A donor in a parabolic well and a perpendicular magnetic field

The confinement has ω_z = 2, and B = 3 lies along z. In effective atomic units and without spin, H = ½(p + A)² + 2z² − 1/r, with A = (−1.5y, 1.5x, 0). Enclose E, the lowest level with L_z = m = −2 and odd parity under z → −z, in the 3D continuum.

Bounds, including intermediate ones, are rounded outwards (lower ones down, upper ones up). Gaps and percentages come from the printed numbers.

In this sector H = H₀ − 1/r with H₀ = ½p² + 1.125ρ² + 2z² − 3, where ρ² = x² + y². Its transverse frequency is 1.5. Its spectrum in the sector starts at E₀ = 3·1.5 + 1.5·2 − 3 = 4.5.

Dropping the harmonic terms leaves the Coulomb level n = 4, so E ≥ −1/32 − 3. By the diamagnetic inequality in the half-space z > 0, 0.095(p + A)² − 1/r ≥ −0.125/0.19. The rest of H is at least 3.9149, so E ≥ 3.2570. The tangent 1.125ρ² ≥ 2.9915 − 1.98875/ρ² turns |m| = 2 into 0.15 and n into 2.15, so dropping the well in z, E ≥ −0.1167. Giving 0.0445p² to the attraction puts its level n = 4 at −0.03125/0.089. Then H₀ − 0.0445p² starts at 7.5·√0.911 − 3 ≥ 4.1584. Together, E ≥ 3.8072. From above, the trial function r³ e^(−λr) with nℓ = 4f has ⟨H⟩ = 0.5λ² − 0.25λ − 3 + 31.875/λ², and λ = 2.9 gives E ≤ 4.2702.

To prove E ≥ ε, show that H − ε has no negative eigenvalue. For a share t of the kinetic energy, write H − ε = [t(p² + λ²)/2 − 1/r] + W. The bracket is diagonal in the Sturmians, which are Coulomb functions with the common exponent λ and ⟨1/r⟩ = 1. Its entries are tλn − 1, with n = radial nodes + ℓ + 1, so only the first few are negative. If W ≥ 0, then W ≥ WP(PWP)⁻¹PW for any projector P (Aronszajn), and with P on a few Sturmians that leaves a finite matrix. For one function φ, with w = ⟨s, Wφ⟩ on each Sturmian s, the determinant changes sign, so that one negative eigenvalue is lifted, if ⟨φ, Wφ⟩ + Σw²/(tλn − 1) < 0. Sturmians left out of a table have w = 0.

Take t = 0.0679, λ = 3.5 and ε = 3.825. Then H₀ − 0.03395p² starts at 7.5·√0.9321 − 3 ≥ 4.24089. That is at least ε + tλ²/2 = 4.2408875, so W ≥ 0. For the single Sturmian φ with nℓ = 4f,
  Wφ = [13.0494/r − 12.95 + 1.125ρ² + 2z²]φ.
The table has each operator's element between s and φ at λ = 1. By scaling, w is their sum with the weights −12.95/3.5 = −3.7, 1.125/3.5³ ≈ 0.026239 and 2/3.5³ ≈ 0.046647, plus 13.0494 for s = φ.
s (nℓ) | overlap | ρ² | z² | w | tλn − 1 | w²/(tλn − 1)
4f | 4 | 60 | 30 | 1.223 | −0.0494 | −30.28
5f | −√2 | −45√2 | −45√2/2 | 2.078 | 0.18825 | 22.94
6f | 0 | 30 | 15 | 1.487 | 0.4259 | 5.192
6h | 0 | −12√5 | 12√5 | 0.5476 | 0.4259 | 0.7041
7f | 0 | −√30 | −√30/2 | −0.2715 | 0.66355 | 0.1111
7h | 0 | 2√15 | −2√15 | −0.1581 | 0.66355 | 0.03767
The last column and ⟨φ, Wφ⟩ = 1.223 add up to −0.072 < 0. That lifts the bracket's only negative entry, so E ≥ 3.825.

Now P takes all Sturmians with n ≤ N. The upper bound is Rayleigh–Ritz's in the same shells, with its own λ, and both are checked in interval arithmetic.
N | functions | λ | t | lower | upper | gap/binding | seconds, given λ
4 | 1 | 3.5 | 0.0679 | 3.825 | 4.28 | 0.68 | 0.03
5 | 2 | 4 | 0.057 | 3.827 | 4.03 | 0.30 | 0.03
6 | 4 | 3.5 | 0.06741 | 3.8299 | 3.895 | 0.097 | 0.02
8 | 9 | 3.5 | 0.06736 | 3.83038 | 3.8366 | 0.0093 | 0.03
10 | 16 | 5 | 0.0411 | 3.830393 | 3.83102 | 9.4e-4 | 0.04
13 | 30 | 6 | 0.03074 | 3.830458 | 3.8304945 | 5.5e-5 | 0.05
17 | 56 | 6 | 0.03074 | 3.83048795 | 3.83048862 | 1.0e-6 | 0.07
The binding energy obeys 0.66951138 ≤ E₀ − E ≤ 0.66951205, and relative gaps use its lower end. The earlier lower bounds fall short of the best upper one by 1020% (free atom), 86% (diamagnetic inequality), 590% (tangent), 3.5% (shared kinetic energy) and 0.82% (one-function projection).

Keeping only the lowest angular momenta, at N = 13 and the same λ, with t searched afresh:
max ℓ | its weight in ψ at N = 17 (uncertified) | lower | upper
3 | 0.98241 | 3.8280 | 3.897
5 | 0.01738 | 3.83038 | 3.8320
7 | 2.0e-4 | 3.830451 | 3.830516
9 | 1.9e-6 | 3.830458 | 3.8304947

The best Ritz function's moments (uncertified), with the first trial's in brackets, are ⟨1/r⟩ ≈ 0.679 (0.725), ⟨ρ²⟩ ≈ 1.90 (1.78) and ⟨z²⟩ ≈ 0.726 (0.892).

Other levels, bounded the same way:
sector | level | lower | upper | level − E ≥ | ≤
m = 0, even in z | 1 | 0.86656 | 0.86657 | −2.96393 | −2.96391
m = 0, odd in z | 1 | 3.45939 | 3.45941 | −0.37110 | −0.37107
m = −1, even in z | 1 | 1.51481 | 1.51482 | −2.31568 | −2.31566

Varying B:
B | E₀ | binding at least | at most
1.05 | 3.525 | 0.45099 | 0.45101
2.1 | 4.05 | 0.58908 | 0.58909
3 | 4.5 | 0.66951 | 0.66952
4.2 | 5.1 | 0.74996 | 0.75000